Temple's bound for an excited level of Li₄H₄¹⁵⁺ as a piece of the face-centred cubic lattice

Nuclei 1–8, of charges 3, 1, 3, 3, 1, 1, 1, 3, are fixed at (0,0,2), (0,1,1), (0,2,0), (0,2,2), (1,1,0), (1,1,2), (2,1,1) and (2,2,2), in units of 1/√2. An electron in ℝ³, at distances r₁, …, r₈ from them, has H = −½Δ − 3/r₁ − 1/r₂ − 3/r₃ − 3/r₄ − 1/r₅ − 1/r₆ − 1/r₇ − 3/r₈ in atomic units. We enclose the lowest level E that transforms like x+z under Cs, about the centroid, from a trial function's mean ⟨H⟩ and variance σ².

Bounds are rounded outwards (lower ones down, upper ones up), and gaps come from the printed numbers. Each basis's ⟨H⟩ and Eckart's numerator are rounded up, and ρ and Eckart's denominator down.

The point group Cs makes the sites within {2,6}, {3,8} and {5,7} equivalent. The distances, which the sums use unrounded, are
site | to 1 | to 2 | to 3 | to 4 | to 5 | to 6 | to 7 | to 8 | others' charge/distance, summed
1 | 0 | 1 | 2 | 1.41 | 1.73 | 1 | 1.73 | 2 | 8.28
2 | 1 | 0 | 1 | 1 | 1 | 1 | 1.41 | 1.73 | 13.4
3 | 2 | 1 | 0 | 1.41 | 1 | 1.73 | 1.73 | 2 | 8.28
4 | 1.41 | 1 | 1.41 | 0 | 1.73 | 1 | 1.73 | 1.41 | 9.52
5 | 1.73 | 1 | 1 | 1.73 | 0 | 1.41 | 1 | 1.73 | 10.9

All trial functions below have E's symmetry. If ρ is at most the next level of that symmetry, then ⟨(H−E)(H−ρ)⟩ ≥ 0, so E ≥ ⟨H⟩ − σ²/(ρ − ⟨H⟩) once ⟨H⟩ < ρ. Birman–Schwinger with N Sturmian shells on each of the 8 sites and a bounded tail certifies these floors under the first three such levels:
N | lowest | second | third | time
2 | −26.9 | −18.2 | −18.0 | 30 ms
4 | −16.2 | −11.5 | −9.93 | 40 ms
6 | −13.8 | −10.6 | −9.04 | 0.2 s
8 | −13.4 | −10.3 | −8.98 | 1.5 s
10 | −13.19 | −10.21 | −8.961 | 4.7 s
So take ρ = −10.3.

As a first trial function u, add up
e^(−0.8rᵢ²) + 3e^(−4rᵢ²) for i = 2, and its negative for i = 6;
e^(−0.8rᵢ²) + 10e^(−4rᵢ²) + 7e^(−25rᵢ²) for i = 3, and its negative for i = 8;
e^(−4rᵢ²) for i = 5, and its negative for i = 7.
With T = −½Δ and V = T − H, normalized u has ⟨T⟩ = 4.88, ⟨V⟩ = 17.64, ‖Tu‖² = 74.4, 2⟨Tu,Vu⟩ = 271.5 and ⟨V²⟩ = 381.4. So ⟨H⟩ is in [−12.77, −12.76] and σ² = ‖Hu‖² − ⟨H⟩² ≈ 74.4 − 271.5 + 381.4 − 162.8, from unrounded integrals, is at most 21.5, which gives E ≥ −12.77 − 21.5/2.46 ≥ −21.6.

Now give each site Gaussians with exponents 0.08×2.5ʲ, j = 0–32 for s, 0–16 for p, 0–7 for d and 2–5 for f, and keep their combinations of that symmetry; the interval integrals take 45 s. Temple uses the Ritz vector, and Lehmann's bound is Temple's maximized over the basis, which grows in j or in angular momentum, whichever gives the smaller σ². The split is the percentage of σ² within 0.04 of a site, from 0.04 to 0.4, and beyond 0.4 (uncertified).
basis | size | ⟨H⟩ | σ² ≤ | split | Temple | Lehmann | its gap/(−E)
s, j≤4 | 15 | −12.52 | 19.4 | 36/52/12 | −21.3 | −16.6 | 31%
s, j≤7 | 24 | −12.88 | 15.3 | 80/14/6 | −18.9 | −15.5 | 20%
s, j≤11 | 36 | −12.90 | 4.20 | 67/11/22 | −14.6 | −14.2 | 10%
s, j≤16 | 51 | −12.901 | 1.70 | 20/27/53 | −13.56 | −13.46 | 4.3%
sp, j≤16 | 238 | −13.058 | 0.371 | 76/6/18 | −13.20 | −13.18 | 0.93%
sp, j≤21 | 253 | −13.0582 | 0.124 | 27/19/54 | −13.104 | −13.095 | 0.28%
spd, j≤21 | 405 | −13.0627 | 0.0317 | 89/3/8 | −13.075 | −13.074 | 0.087%
spd, j≤26 | 420 | −13.06274 | 0.00633 | 47/13/40 | −13.0651 | −13.0648 | 0.016%
spdf, j≤26 | 528 | −13.06283 | 0.00314 | 91/3/6 | −13.0640 | −13.0640 | 0.0090%
spdf, j≤32 | 546 | −13.062830 | 0.000475 | 42/18/40 | −13.06301 | −13.06299 | 0.0012%
In the last row Temple's bound is 0.000475/2.76 ≈ 0.00017 under ⟨H⟩, and beats the Sturmian floor −13.19.

Raising the top exponent from 1.8×10⁹ to 4.3×10¹¹ divides σ² by 6.6 and lifts Temple's bound by 0.00099, while the unrounded ⟨H⟩ moves by less than 10⁻⁹. A missing cusp costs variance in proportion to (charge × ψ)² at the site. The best ψ has |ψ| < 0.0001 at {1}, |ψ| = 0.41 at {2,6}, |ψ| = 1.9 at {3,8}, |ψ| < 0.0001 at {4} and |ψ| = 0.21 at {5,7}, which, counting every site, predicts shares of <1%, 1%, 99%, <1% and <1%; within 0.04 of the sites, the row spdf, j≤26 has <1%, 1%, 99%, <1% and <1%. In the row s, j≤7, Lehmann's vector cuts Temple's error, measured from −13.062830, 2.4-fold although only 55% of it is the wanted state; 40% is the last row's second Ritz state, at −10.1.

Leaving out some of the 546 functions moves the two unrounded bounds as follows:
left out | ⟨H⟩ rises by | Lehmann falls by
j>11 | 5.3×10⁻⁵ | 0.38
exponents up to 0.2 | 5.9×10⁻⁸ | 8.9×10⁻⁷
p | 0.0046 | 0.048
d | 0.0012 | 0.0094
f | 8.2×10⁻⁵ | 0.00083
those on {1} | 3.0×10⁻⁵ | 0.00037
those on {2,6} | 0.0051 | 0.024
those on {3,8} | 0.45 | 0.63
those on {4} | 0.00053 | 0.0054
those on {5,7} | 0.0013 | 0.022

The second level's floor from N = 2, −18.2, is under E itself and can't serve as ρ. With ρ = −11.5 from N = 4, Temple's last gap would be 0.00030 in place of 0.00017. Lehmann's method with two levels under ρ = −8.97 gives E ≥ −13.06294. Its floor for the second level of this symmetry, with the second Ritz value, puts that level in [−10.14103, −10.14063], which is [2.92180, 2.92231] above E. By Eckart's inequality, at most (⟨H⟩ − E)/(ρ − E) ≤ 0.00011/2.76 ≤ 4.0×10⁻⁵ of the last Ritz vector's squared norm lies outside the true state. Altogether −13.06294 ≤ E ≤ −13.06283.